Partition function of an Ising antiferromagnet on a 3×5 patch of the triangular lattice

Spins σ = ±1 on sites a to o have H = −ΣJσσ′ over 30 bonds.
J = −1: ab, af, bc, bh, cd, ch, de, di, dj, fl, gm, hi, hn, ij, jo, mn
J = −2: ag, bg, ci, ej, fg, fk, gh, gl, hm, in, io, kl, lm, no
Bound ln Z at kT = 3.

Bounds are rounded outwards (lower ones down, upper ones up), and the gaps between them come from the printed numbers.

As a trial state, keep only the tree ag, bc, bg, cd, ci, ej, fk, gl, hm, ij, jo, kl, lm, no. Correlations multiply along it, with t₁ = tanh(1/3) = 0.3215 and t₂ = tanh(2/3) = 0.5828, so the other bonds' J⟨σσ⟩ are: ab via g, −t₂²; af via glk, −t₂⁴; bh via glm, −t₂⁴; ch via bglm, t₁t₂⁴; de via cij, −t₁²t₂²; di via c, −t₁t₂; dj via ci, t₁²t₂; fg via kl, 2t₂³; fl via k, −t₂²; gh via lm, 2t₂³; gm via l, −t₂²; hi via mlgbc, −t₁t₂⁵; hn via mlgbcijo, t₁³t₂⁶; in via jo, 2t₁²t₂; io via j, −2t₁²; mn via lgbcijo, −t₁³t₂⁵. Gibbs–Bogoliubov adds (−2t₁² − t₁t₂ − 3t₂² + 3t₁²t₂ + 4t₂³ − t₁²t₂² − 2t₂⁴ + t₁t₂⁴ − t₁t₂⁵ − t₁³t₂⁵ + t₁³t₂⁶)/T to 15 ln 2 + 10 ln cosh(2/3) + 4 ln cosh(1/3), so ln Z ≥ 12.459. Retuning the tree's correlations gives 12.542, with bg moving most, to −0.41.

If a random tree contains each bond with probability ρ, then H is the mean of tree models with couplings J/ρ, and convexity bounds ln Z from above. With the three trees
af, bc, bg, de, di, ej, fl, gh, gm, io, kl, lm, mn, no
ag, bh, ch, ci, dj, ej, fg, fk, gl, hm, hn, ij, lm, no
ab, bg, cd, ci, ej, fg, gh, gl, hi, hm, in, io, jo, kl
equally likely, ln Z ≤ 15 ln 2 + 12 ln cosh(1) + ln cosh(2) + ln cosh(2/3) ≤ 17.136. Weighting all spanning trees by Π|J| makes ρ = |J| times the effective resistance: it runs from about 0.27 on gm to about 0.75 on ej. The unrounded values give 17.121.

Any n sites can hold Σρ ≤ n − 1, and within that limit the best ρ evens out |J|/ρ. Taking the densest part each time, and then contracting it, gives the bonds among a, b, f, g, h, k, l, m, with Σ|J| = 23 for seven tree bonds; then bc, ch, ci, hi, hn, in, io, mn, no, with Σ|J| = 13 for four tree bonds; then the rest, with Σ|J| = 8 for three tree bonds. So ln Z ≤ 15 ln 2 + 7 ln cosh(23/21) + 4 ln cosh(13/12) + 3 ln cosh(8/9) ≤ 17.005, whatever the signs.

Splitting Z by the relative signs of some spins merges them into one, which feels the sum of their fields. Each line bounds one branch's ln Z with its own best ρ, after any constant ΣJσσ′/T among the merged spins.
i = o: field −2c − d − h − 2j − 4n; −2/3 + 14 ln 2 + ln cosh(4/3) + 9 ln cosh(10/9) + 3 ln cosh(8/9) ≤ 15.4882
i = −o: field −2c − d − h; 2/3 + 14 ln 2 + 7 ln cosh(23/21) + 2 ln cosh(5/6) + 4 ln cosh(2/3) ≤ 15.3840
i = o = c: field −b − 2d − 2h − 2j − 4n; −4/3 + 13 ln 2 + ln cosh(4/3) + 8 ln cosh(7/6) + 3 ln cosh(8/9) ≤ 13.9693
i = o = −c: field b − 2j − 4n; 13 ln 2 + ln cosh(4/3) + 7 ln cosh(23/21) + ln cosh(1) + 3 ln cosh(2/3) ≤ 14.3315
i = −o = c: field −b − 2d − 2h; 13 ln 2 + 7 ln cosh(23/21) + ln cosh(1) + 4 ln cosh(2/3) ≤ 13.8316
i = −o = −c: field b; 4/3 + 13 ln 2 + 7 ln cosh(23/21) + 3 ln cosh(2/3) + ln cosh(1/3) ≤ 14.5782
The table sums Z over these branches and those of further splits, giving each its own retuned tree for the lower bound. The spins are picked greedily for the upper bound, in an untimed search. Gaps are relative to ln Z − 15 ln 2, which by enumeration is 2.751.
spins merged | ln Z ≥ | ln Z ≤ | gap | time
io | 12.650 | 16.131 | 127% | 0.2 s
ioc | 12.790 | 15.608 | 102% | 0.3 s
ioch | 12.840 | 15.397 | 93% | 0.5 s
iochg | 12.940 | 14.809 | 68% | 0.8 s
iochgf | 12.993 | 14.177 | 43% | 1 s
iochgfl | 13.071 | 13.684 | 22% | 2 s
iochgflm | 13.090 | 13.501 | 15% | 4 s

Of 16 rings of 3 bonds, all are frustrated; of 18 rings of 4 bonds, none is frustrated. Enumeration gives the levels −22 (×16), −20 (×84), −18 (×156), −16 (×380), … and ln Z = 13.148. Bethe's choice ρ = 1 gives 14.175, which the bounds already show to be too high. At other temperatures, without branching, ln Z is bounded as follows.
T | tree ≥ | exact | reweighted ≤
12 | 10.54 | 10.62 | 10.88
6 | 10.96 | 11.21 | 12.25
3/2 | 18.08 | 18.80 | 30.26
3/4 | 31.75 | 32.46 | 59.37